Three strictly correlated electrons in a dot of 13 squares

In the continuous plane, the density ρ is constant on unit squares, listed with their lowest corners: A (0,0) 0.25, B (2,0) 0.15, C (0,1) 0.3, D (2,1) 0.1, E (3,1) 0.2, F (0,2) 0.35, G (1,2) 0.25, H (2,2) 0.1, J (3,2) 0.3, K (0,3) 0.35, L (1,3) 0.2, M (2,3) 0.1, P (3,3) 0.35. Pairs at distance d repel with w = 1/d. V is the least mean repulsion of any plan, a joint distribution of the 3 positions with density ρ.

Bounds on V are rounded outwards (lower ones down, upper ones up). Gaps come from the printed numbers.

With ∫rρ = (5.4, 7.1) and ∫r²ρ = 35.00, the mean d² of a pair is at most (35.00 − 79.57/3) ≈ 8.48, which would need a fixed centre of mass. As w is falling and convex in d², V ≥ 1.030.

A plan on cell centres becomes a continuous one, with the same distances, when all particles slide together across their cells. This one gives V ≤ 1.184:
probability | cells | d² | repulsion, rounded
0.15 | AGP | 5, 18, 5 | 0.4472 + 0.2357 + 0.4472 = 1.1301
0.1 | AHK | 8, 9, 5 | 0.3536 + 0.3333 + 0.4472 = 1.1341
0.05 | BFM | 8, 9, 5 | 0.3536 + 0.3333 + 0.4472 = 1.1341
0.1 | BFP | 8, 10, 10 | 0.3536 + 0.3162 + 0.3162 = 0.9860
0.15 | CJK | 10, 4, 10 | 0.3162 + 0.5000 + 0.3162 = 1.1324
0.15 | CJL | 10, 5, 5 | 0.3162 + 0.4472 + 0.4472 = 1.2106
0.1 | DFP | 5, 5, 10 | 0.4472 + 0.4472 + 0.3162 = 1.2106
0.05 | EFL | 10, 8, 2 | 0.3162 + 0.3536 + 0.7071 = 1.3769
0.05 | EFM | 10, 5, 5 | 0.3162 + 0.4472 + 0.4472 = 1.2106
0.1 | EGK | 5, 13, 2 | 0.4472 + 0.2774 + 0.7071 = 1.4317

For a lower bound, take any plan and round each coordinate up or down at random, independently and without bias, to a mesh of spacing h. That adds a variance of h²/6 on average, so if w″ ≤ κ the repulsion rises by at most κh²/6 for each pair and axis, or κh² in all. Lowering 1/d to (3c² − d²)/(2c³) for d < c makes κ = 2/c³. Whatever the plan, each cell's weight goes equally to its corners, giving node occupations m. So for any potential u on the nodes, the rounded plan costs at least the mesh bound, Σmu + min(repulsion − Σu), minimized over all their configurations. For h = 1 and c = 2.7, with an optimal u rounded:
y = 0, x = 0, 1, 2, 3: m = 0.0625, 0.0625, 0.0375, 0.0375; u = 0, 0.078, 0.078, 0.053
y = 1, x = 0, 1, 2, 3, 4: m = 0.1375, 0.1375, 0.0625, 0.1125, 0.05; u = 0.128, 0.243, 0.266, 0.205, 0.092
y = 2, x = 0, 1, 2, 3, 4: m = 0.1625, 0.225, 0.1125, 0.175, 0.125; u = 0.215, 0.358, 0.409, 0.328, 0.154
y = 3, x = 0, 1, 2, 3, 4: m = 0.175, 0.2875, 0.1625, 0.2125, 0.1625; u = 0.213, 0.351, 0.397, 0.319, 0.154
y = 4, x = 0, 1, 2, 3, 4: m = 0.0875, 0.1375, 0.075, 0.1125, 0.0875; u = 0.107, 0.213, 0.249, 0.19, 0.077
Rounded down, Σmu is 0.7241 and the minimum is 0.3160, with particles at (1, 0), (2, 3) and (2, 3).

Finer meshes, with upper bounds from sliding plans across cells of side h (the best of which stands for V in gap/V), give
h | nodes | c | mesh bound | κh², rounded up | V ≥ | V ≤ | gap/V | time
1 | 24 | 2.7 | 1.040 | 0.102 | 0.938 | 1.184 | 22% | 0.04 s
1/2 | 73 | 2.4 | 1.088 | 0.037 | 1.051 | 1.134 | 7.4% | 0.1 s
1/3 | 148 | 2.3 | 1.099 | 0.019 | 1.080 | 1.125 | 4.0% | 0.5 s
1/4 | 249 | 2.2 | 1.1069 | 0.0118 | 1.0951 | 1.1220 | 2.4% | 2 s
1/6 | 529 | 2.1 | 1.1126 | 0.0060 | 1.1066 | 1.1199 | 1.2% | 23 s

Averages over the finest plan (uncertified):
one electron in | the others' centre | nearest neighbour
A, around (0.5, 0.5) | (2.1, 2.9) | 2.6
B, around (2.5, 0.5) | (1.8, 3.0) | 2.7
C, around (0.5, 1.5) | (2.3, 2.9) | 2.3
D, around (2.5, 1.5) | (1.7, 3.2) | 2.4
E, around (3.5, 1.5) | (1.1, 2.7) | 2.6
F, around (0.5, 2.5) | (2.7, 2.3) | 2.3
G, around (1.5, 2.5) | (2.0, 2.4) | 2.2
H, around (2.5, 2.5) | (1.0, 2.1) | 2.3
J, around (3.5, 2.5) | (0.8, 2.4) | 2.6
K, around (0.5, 3.5) | (2.2, 2.0) | 2.3
L, around (1.5, 3.5) | (1.9, 1.7) | 2.2
M, around (2.5, 3.5) | (1.7, 1.6) | 2.4
P, around (3.5, 3.5) | (1.2, 1.9) | 2.5